A correlation in the Ising antiferromagnet on the hexagonal diamond lattice with two types of bond

The infinite hexagonal diamond lattice has sites A, B, C and D in each cell (x,y,z). With a bare letter meaning cell 0, the bonds of type 1 are the translates of A–B, A–B(−1,0,0), A–B(0,−1,0), C–D, C–D(1,0,0) and C–D(0,1,0); those of type 2 are the translates of A–D(0,0,−1) and B–C. Each site has a spin + or −, and δᵢⱼ is 1 for equal spins and 0 otherwise. The Boltzmann weight has a factor (2/3)^δᵢⱼ for each bond of type 1 and (1/2)^δᵢⱼ for each bond of type 2. Up to a shift of the energy's zero, that is H = −ΣJσᵢσⱼ with βJ₁ = −0.203 and βJ₂ = −0.347. Bound ⟨δᵢⱼ⟩ on sites C and D(0,1,0), averaged over the lattice's symmetries, in any periodic Gibbs state.

Bounds are rounded outwards (lower ones down, upper ones up), and the gaps between them come from the printed numbers.

Averaging over lattice symmetries and reversing all spins keeps a state Gibbs. In a Gibbs state any finite set of free sites has Boltzmann probabilities given its boundary (the Dobrushin–Lanford–Ruelle equations), but the boundary's distribution is unknown. So any quantity's average lies between its least and greatest conditional mean, and terms that average to zero by symmetry may be added to it first. The tables give these conditional means, with one boundary state for each distinct row of means, and in each ⟨X⟩ is the wanted average.

Let site 0 = A be free, with the boundary 1 = B, 2 = B(−1,0,0), 3 = B(0,−1,0), 4 = D(0,0,−1). Take X = (δ₀₁ + δ₀₂ + δ₀₃)/3.
boundary | odds +:− | X
++++ | 4:27 | 4/31
+++− | 16:27 | 16/43
++−+ | 1:3 | 5/12
++−− | 4:3 | 11/21
X is least at ++++, so ⟨X⟩ ≥ 4/31. X is greatest at ++−−, so ⟨X⟩ ≤ 11/21.

Let sites 0 = B(−1,0,0) and 1 = A be free, with the boundary 2 = A(−1,0,0), 3 = A(−1,1,0), 4 = C(−1,0,0), 5 = B, 6 = B(0,−1,0), 7 = D(0,0,−1). Take X = δ₀₁, Y = (δ₀₂ + δ₀₃ + δ₁₅ + δ₁₆)/4, V = (δ₀₅ + δ₀₆ + δ₁₂ + δ₁₃)/4 and W = (δ₂₃ + δ₅₆)/2. By symmetry ⟨X⟩ = ⟨Y⟩ and ⟨V⟩ = ⟨W⟩.
boundary | odds ++:+−:−+:−− | X | Y | V | W | X + (9/10)(X − Y) + (1/8)(V − W) | X − (9/19)(X − Y) − (1/26)(V − W)
++++++ | 4:27:27:81 | 85/139 | 31/139 | 31/139 | 1 | 0.864 | 0.4574
+++++− | 16:27:108:81 | 97/232 | 167/464 | 167/464 | 1 | 0.390 | 0.415
++++−+ | 4:12:27:36 | 40/79 | 111/316 | 141/316 | 1/2 | 0.639 | 0.435
++++−− | 4:3:27:9 | 13/43 | 57/172 | 105/172 | 1/2 | 0.290 | 0.312
+++−−+ | 12:16:81:48 | 60/157 | 46/157 | 111/157 | 1 | 0.426 | 0.351
+++−−− | 12:4:81:12 | 24/109 | 16/109 | 93/109 | 1 | 146/545 | 0.191
++−++− | 64:108:108:81 | 145/361 | 172/361 | 172/361 | 1 | 0.269 | 0.457
++−+−+ | 16:48:27:36 | 52/127 | 255/508 | 213/508 | 1/2 | 0.316 | 0.456
++−+−− | 16:12:27:9 | 25/64 | 15/32 | 75/128 | 1/2 | 0.331 | 0.424
++−−−+ | 48:64:81:48 | 96/241 | 112/241 | 129/241 | 1 | 0.280 | 0.448
+−++−+ | 1:3:3:4 | 5/11 | 1/2 | 1/2 | 0 | 0.476 | 0.457
+−++−− | 4:3:12:4 | 8/23 | 1/2 | 1/2 | 0 | 0.273 | 0.401
X + (9/10)(X − Y) + (1/8)(V − W) is least at +++−−−, so ⟨X⟩ ≥ 146/545. X − (9/19)(X − Y) − (1/26)(V − W) is greatest at ++++++, so ⟨X⟩ ≤ 0.4574.

Using every such identity gives a linear program for the boundary states' probabilities. Each row below adds one set of free sites, which replaces any that it contains. Gaps are relative to |⟨δᵢⱼ⟩ − 1/2|, the distance from random states, which is 0.102 at the Monte Carlo estimate ⟨δᵢⱼ⟩ ≈ 0.398.
region added | unknowns | ⟨δᵢⱼ⟩ ≥ | ⟨δᵢⱼ⟩ ≤ | gap | time
each single site | 4 | 0.129 | 0.524 | 387% | 0.01 s
B(−1,0,0), A | 14 | 0.269 | 0.458 | 185% | <0.01 s
D(0,0,−1), A | 22 | 0.286 | 0.456 | 167% | 0.01 s
B(0,−1,0), A(1,−1,0), A | 80 | 0.328 | 0.438 | 108% | 0.04 s
B(−1,0,0), C(−1,0,0), A | 144 | 0.336 | 0.430 | 92% | 0.1 s
A, B, A(1,0,0), A(0,1,0) | 176 | 0.336 | 0.426 | 88% | 0.1 s
B(0,−1,0), A(1,−1,0), A, B, A(1,0,0) | 720 | 0.353 | 0.423 | 69% | 2 s
B(0,−1,0), A(1,−1,0), B(1,−1,0), A, B, A(1,0,0) | 402 | 0.353 | 0.423 | 69% | 0.9 s

In row 6, the range is [0.245, 0.462] from one region and its own symmetries alone, the same with identities between single sites and [0.336, 0.426] with those between pairs. With the weight (2/3)^(δᵢⱼ) changed to w^(δᵢⱼ), row 6 gives [0.054, 0.335] at w = 1/3, [0.184, 0.379] at w = 1/2, [0.423, 0.457] at w = 4/5 and [0.457, 0.473] at w = 7/8.